At which order in the interaction does each density-matrix bound fail? BeAlH, (4e, 7o)

The model geometry is Cs, with these bond lengths in Å: Be–Al 2.54; Al–H 1.66. Angle: H–Al–Be 92°. H is the Coulomb Hamiltonian of 4 electrons in the 7 active orbitals of a ¹A′ CASSCF/cc-pVTZ solution, with 7 inner orbitals (6 a′, 1 a″) kept full. The orbitals listed are the canonical Hartree–Fock orbitals of this H. This finite model is defined by its integrals in double precision, and its lower bounds say nothing about the continuum.

Orbitals (Cs labels; main atomic weights; outer means beyond the valence shells):
1 (a′): σ(Al–H); H 1s 58%, Al 3p 35%
2 (a′): σ(Be–Al); Be 2s 79%, Al 3p 19%
3 (a′): σ(Be–Al); Be 2p 58%, Al 3p 32%
4 (a″): Be 2pπ
5 (a′): Be 2p
6 (a′): σ*(Al–H); Al 3p 41%, H 1s 36%
7 (a″): outer H p

The determinant Φ with occupations |2200000⟩ lies at −257.0284 hartree. E is H's lowest singlet eigenvalue, in millihartree (mEh) from there, and −E will be called the correlation energy. Now let F be Φ's Fock operator and H(λ) = F + λ(H − F), with integrals again in double precision. E(λ) is its lowest singlet eigenvalue minus ⟨Φ|H(λ)|Φ⟩. How do the lower bounds on E(λ)/λ² depend on λ?

Energy bounds are rounded outwards (lower ones down, upper ones up). The gaps and percentages that follow come from the printed numbers, and are rounded up where marked ≤.

⟨H⟩ is linear in the one- and two-electron density matrices (the moments), so its minimum under conditions that every state obeys is a lower bound, here certified in interval arithmetic. The minimizing moments are called the optimum. With annihilators a, occupations n = a†a and their total N, ⟨B†B⟩ ≥ 0 for any linear combination B of monomials aa (D), a†a† (Q) or a†a (G). For aaa (T1) or a†aa (T2), the three-electron terms cancel in ⟨B†B + BB†⟩ ≥ 0. The moments are spin-invariant, and obey the sum rules ⟨X(N − 4)⟩ = ⟨XS_z⟩ = 0 for X = 1 or a†a.

The orbital energies are −424, −317, 56, 90, 109, 569, 581 mEh. As λ → 0, E/λ² tends to the MP2 energy. In it, moving electrons i,j → a,b gives −c(x² + y² − xy)/Δ, with the repulsion integrals x = (i,a|j,b) and y = (i,b|j,a), the rise Δ in orbital energies, and c = 1, 2 or 4 orderings of the indices. The largest terms are:
1,1 → 6,6: (1,6|1,6) = 126, so −126²/1986 = −8.0
2,2 → 3,3: (2,3|2,3) = 76, so −76²/746 = −7.7
2,2 → 4,4: (2,4|2,4) = 70, so −70²/814 = −6.0
2,2 → 5,5: (2,5|2,5) = 69, so −69²/852 = −5.6
1,1 → 7,7: (1,7|1,7) = 95, so −95²/2010 = −4.5
1,1 → 5,6: (1,5|1,6) = 24, so −2×24²/1526 = −0.8
From unrounded integrals, all terms add up to −33.66 (uncertified).

Bounds on E/λ², from above by the numerically exact full-CI state Ψ, with each gap as a share of that correlation energy. Pauli caps each spin orbital at one electron, and – was not solved.
λ | weight of Φ | upper | D+Pauli | DQ | DG | DQG | DQG+T1 | DQG+T1+T2
1/32 | 0.99997 | −34.1672 | −15160 (44270%) | −56.6 (66%) | −34.446 (0.82%) | −34.395 (0.67%) | −34.3112 (0.42%) | –
1/16 | 0.99987 | −34.6880 | −7618 (21861%) | −56.9 (64%) | −34.973 (0.82%) | −34.916 (0.66%) | −34.8315 (0.41%) | –
1/8 | 0.9994 | −35.7778 | −3848 (10655%) | −57.4 (60%) | −36.078 (0.84%) | −36.007 (0.64%) | −35.9225 (0.40%) | −35.7779 (≤ 0.00028%)
1/4 | 0.9974 | −38.1708 | −1965 (5048%) | −58.7 (54%) | −38.508 (0.88%) | −38.411 (0.63%) | −38.3262 (0.41%) | −38.1710 (≤ 0.00053%)
1/2 | 0.9857 | −44.0079 | −1028 (2236%) | −62.06 (41%) | −44.447 (1.0%) | −44.315 (0.70%) | −44.221 (0.48%) | −44.0087 (0.0018%)
1 | 0.887 | −61.9516 | −577 (831%) | −78.98 (27%) | −62.797 (1.4%) | −62.601 (1.0%) | −62.457 (0.82%) | −61.9612 (0.015%)
2 | 0.293 | −116.722 | −417 (257%) | −306.0 (162%) | −127.37 (9.1%) | −126.45 (8.3%) | −123.24 (5.6%) | −118.135 (1.2%)
−1/2 | 0.9950 | −27.2112 | −581 (2035%) | −54.6 (101%) | −27.601 (1.4%) | −27.533 (1.2%) | −27.430 (0.80%) | −27.2116 (0.0015%)
−1 | 0.986 | −22.8445 | −330 (1345%) | −56.8 (149%) | −23.799 (4.2%) | −23.429 (2.6%) | −23.305 (2.0%) | −22.8466 (0.0092%)
seconds at λ = 1 | – | – | 0.1 | 0.2 | 0.3 | 0.3 | 0.7 | 3.8

If a gap in E goes as λᵖ, then doubling λ multiplies the gap in E/λ² by 2ᵖ⁻².
conditions | λ | p
D+Pauli | 1/32 to 1/16 | 2 + log₂(7583.312/15125.8328) = 1.0
DQ | 1/32 to 1/16 | 2 + log₂(22.212/22.4328) = 2.0
DG | 1/32 to 1/16 | 2 + log₂(0.285/0.2788) = 2.0
DQG | 1/32 to 1/16 | 2 + log₂(0.228/0.2278) = 2.0
DQG+T1 | 1/32 to 1/16 | 2 + log₂(0.1435/0.1440) = 2.0
To judge by these couplings: D+Pauli fails already at first order; DQ, DG, DQG and DQG+T1 get the second-order (MP2) term wrong; DQG+T1+T2 is too tight to measure.

An eigenvalue is the least value of a condition's mean square over B with coefficients of norm 1. These are uncertified, like the moments below (– if above −10⁻⁵).
λ | 1/8 | 1/4 | 1/2 | 1 | 2 | −1/2 | −1
G at the DQ optimum | −0.00082 | −0.0036 | −0.017 | −0.092 | −0.95 | −0.0094 | −0.036
T1 at the DQG optimum | −0.00001 | −0.00008 | −0.00067 | −0.00096 | −0.052 | −0.00016 | −0.00088
T2 at the DQG optimum | −0.00004 | −0.00022 | −0.0014 | −0.0081 | −0.069 | −0.00038 | −0.0021

At λ = 1/4, the DQ optimum violates G, for example on orbital 1 [σ(Al–H)]. For B = a†₁↑a₁↓, B†B = (1−n₁↑)n₁↓ = n₁↓ − n₁↑n₁↓ has the rounded mean 0.0000 in Ψ, but −0.0010 in that optimum.

At λ = 1/4, the DQG optimum violates T1, for example on orbitals 2, 3 [σ(Be–Al)], 4 [Be 2pπ], 5 [Be 2p] and 7 [outer H p]. Take B₁ = a₇↑a₅↓a₅↑, B₂ = a₇↑a₄↓a₄↑, B₃ = a₇↑a₃↓a₃↑ and B₄ = a₇↑a₂↓a₂↑ (braces are anticommutators).
rounded mean of | Ψ | DQG
{B₁†, B₁} = n₅↑n₅↓n₇↑ + (1−n₅↑)(1−n₅↓)(1−n₇↑) = 1 − n₅↑ − n₅↓ − n₇↑ + n₅↑n₅↓ + n₅↑n₇↑ + n₅↓n₇↑ | 0.99921 | 0.99931
{B₂†, B₂} = n₄↑n₄↓n₇↑ + (1−n₄↑)(1−n₄↓)(1−n₇↑) | 0.99918 | 0.99920
{B₃†, B₃} = n₃↑n₃↓n₇↑ + (1−n₃↑)(1−n₃↓)(1−n₇↑) | 0.99892 | 0.99905
{B₄†, B₄} = n₂↑n₂↓n₇↑ + (1−n₂↑)(1−n₂↓)(1−n₇↑) | 0.00223 | 0.00200
{B₁†, B₂} = [n₇↑ + (1−n₇↑)]a†₅↑a†₅↓a₄↓a₄↑ = a†₅↑a†₅↓a₄↓a₄↑ | 0.00059 | 0.00059
{B₁†, B₃} = [n₇↑ + (1−n₇↑)]a†₅↑a†₅↓a₃↓a₃↑ = a†₅↑a†₅↓a₃↓a₃↑ | 0.00070 | 0.00071
{B₁†, B₄} = [n₇↑ + (1−n₇↑)]a†₅↑a†₅↓a₂↓a₂↑ = a†₅↑a†₅↓a₂↓a₂↑ | −0.02331 | −0.02344
{B₂†, B₃} = [n₇↑ + (1−n₇↑)]a†₄↑a†₄↓a₃↓a₃↑ = a†₄↑a†₄↓a₃↓a₃↑ | 0.00075 | 0.00075
{B₂†, B₄} = [n₇↑ + (1−n₇↑)]a†₄↑a†₄↓a₂↓a₂↑ = a†₄↑a†₄↓a₂↓a₂↑ | −0.02512 | −0.02513
{B₃†, B₄} = [n₇↑ + (1−n₇↑)]a†₃↑a†₃↓a₂↓a₂↑ = a†₃↑a†₃↓a₂↓a₂↑ | −0.02971 | −0.02975
For B = B₁ + B₂ + B₃ + 37B₄, the last column gives ⟨B†B + BB†⟩ = 0.99931 + 0.99920 + 0.99905 + 1369×0.00200 + 2×0.00059 + 2×0.00071 − 74×0.02344 + 2×0.00075 − 74×0.02513 − 74×0.02975 = −0.05602, against 0.27190 in Ψ.

At λ = 1/4, the DQG optimum violates T2, for example on orbitals 5 [Be 2p] and 6 [σ*(Al–H)]. Take B₁ = a†₆↓a₆↑a₅↑ and B₂ = a†₅↓a₆↑a₅↑.
rounded mean of | Ψ | DQG
{B₁†, B₁} = n₅↑n₆↑(1−n₆↓) + (1−n₅↑)(1−n₆↑)n₆↓ = n₆↓ + n₅↑n₆↑ − n₅↑n₆↓ − n₆↑n₆↓ | 0.000006 | 0.000010
{B₂†, B₂} = n₅↑(1−n₅↓)n₆↑ + (1−n₅↑)n₅↓(1−n₆↑) | 0.000008 | −0.000002
{B₁†, B₂} = −[n₅↑n₆↑ − (1−n₅↑)(1−n₆↑)]a†₅↓a₆↓ = (1 − n₅↑ − n₆↑)a†₅↓a₆↓ | −0.000002 | −0.000023
The last column's −0.000002 for B₂ is already impossible, and the cross term makes it worse. For B = B₁ + B₂, ⟨B†B + BB†⟩ = 0.000010 − 0.000002 − 2×0.000023 = −0.000038, against 0.000010 in Ψ.

At λ = 2, the DQ optimum violates G, for example on orbitals 1 [σ(Al–H)] and 4 [Be 2pπ]. For B = a†₄↑a₁↓, B†B = n₁↓(1−n₄↑) = n₁↓ − n₁↓n₄↑ has the mean 0.643 in Ψ, but −0.278 in that optimum.

At λ = −1, the DG optimum violates Q, for example on orbitals 2, 3 [σ(Be–Al)], 4 [Be 2pπ] and 5 [Be 2p]. Take B₁ = a†₄↑a†₄↓, B₂ = a†₅↑a†₅↓, B₃ = a†₃↑a†₃↓ and B₄ = a†₂↑a†₂↓.
rounded mean of | Ψ | DG
B₁†B₁ = (1−n₄↑)(1−n₄↓) = 1 − n₄↑ − n₄↓ + n₄↑n₄↓ | 0.9969 | 0.9958
B₂†B₂ = (1−n₅↑)(1−n₅↓) = 1 − n₅↑ − n₅↓ + n₅↑n₅↓ | 0.9968 | 0.9958
B₃†B₃ = (1−n₃↑)(1−n₃↓) = 1 − n₃↑ − n₃↓ + n₃↑n₃↓ | 0.9958 | 0.9952
B₄†B₄ = (1−n₂↑)(1−n₂↓) = 1 − n₂↑ − n₂↓ + n₂↑n₂↓ | 0.0097 | 0.0075
B₁†B₂ = a₄↓a₄↑a†₅↑a†₅↓ = a†₅↑a†₅↓a₄↓a₄↑ | 0.0028 | 0.0022
B₁†B₃ = a₄↓a₄↑a†₃↑a†₃↓ = a†₃↑a†₃↓a₄↓a₄↑ | 0.0034 | 0.0033
B₁†B₄ = a₄↓a₄↑a†₂↑a†₂↓ = a†₂↑a†₂↓a₄↓a₄↑ | 0.0539 | 0.0564
B₂†B₃ = a₅↓a₅↑a†₃↑a†₃↓ = a†₃↑a†₃↓a₅↓a₅↑ | 0.0033 | 0.0039
B₂†B₄ = a₅↓a₅↑a†₂↑a†₂↓ = a†₂↑a†₂↓a₅↓a₅↑ | 0.0516 | 0.0539
B₃†B₄ = a₃↓a₃↑a†₂↑a†₂↓ = a†₂↑a†₂↓a₃↓a₃↑ | 0.0630 | 0.0643
For B = B₁ + B₂ + B₃ − 14B₄, the last column gives ⟨B†B⟩ = 0.9958 + 0.9958 + 0.9952 + 196×0.0075 + 2×0.0022 + 2×0.0033 − 28×0.0564 + 2×0.0039 − 28×0.0539 − 28×0.0643 = −0.4132, against 0.1917 in Ψ.

The DQ gap is 20 times the DG gap with repulsion (λ = 1), and 36 times it with attraction (λ = −1).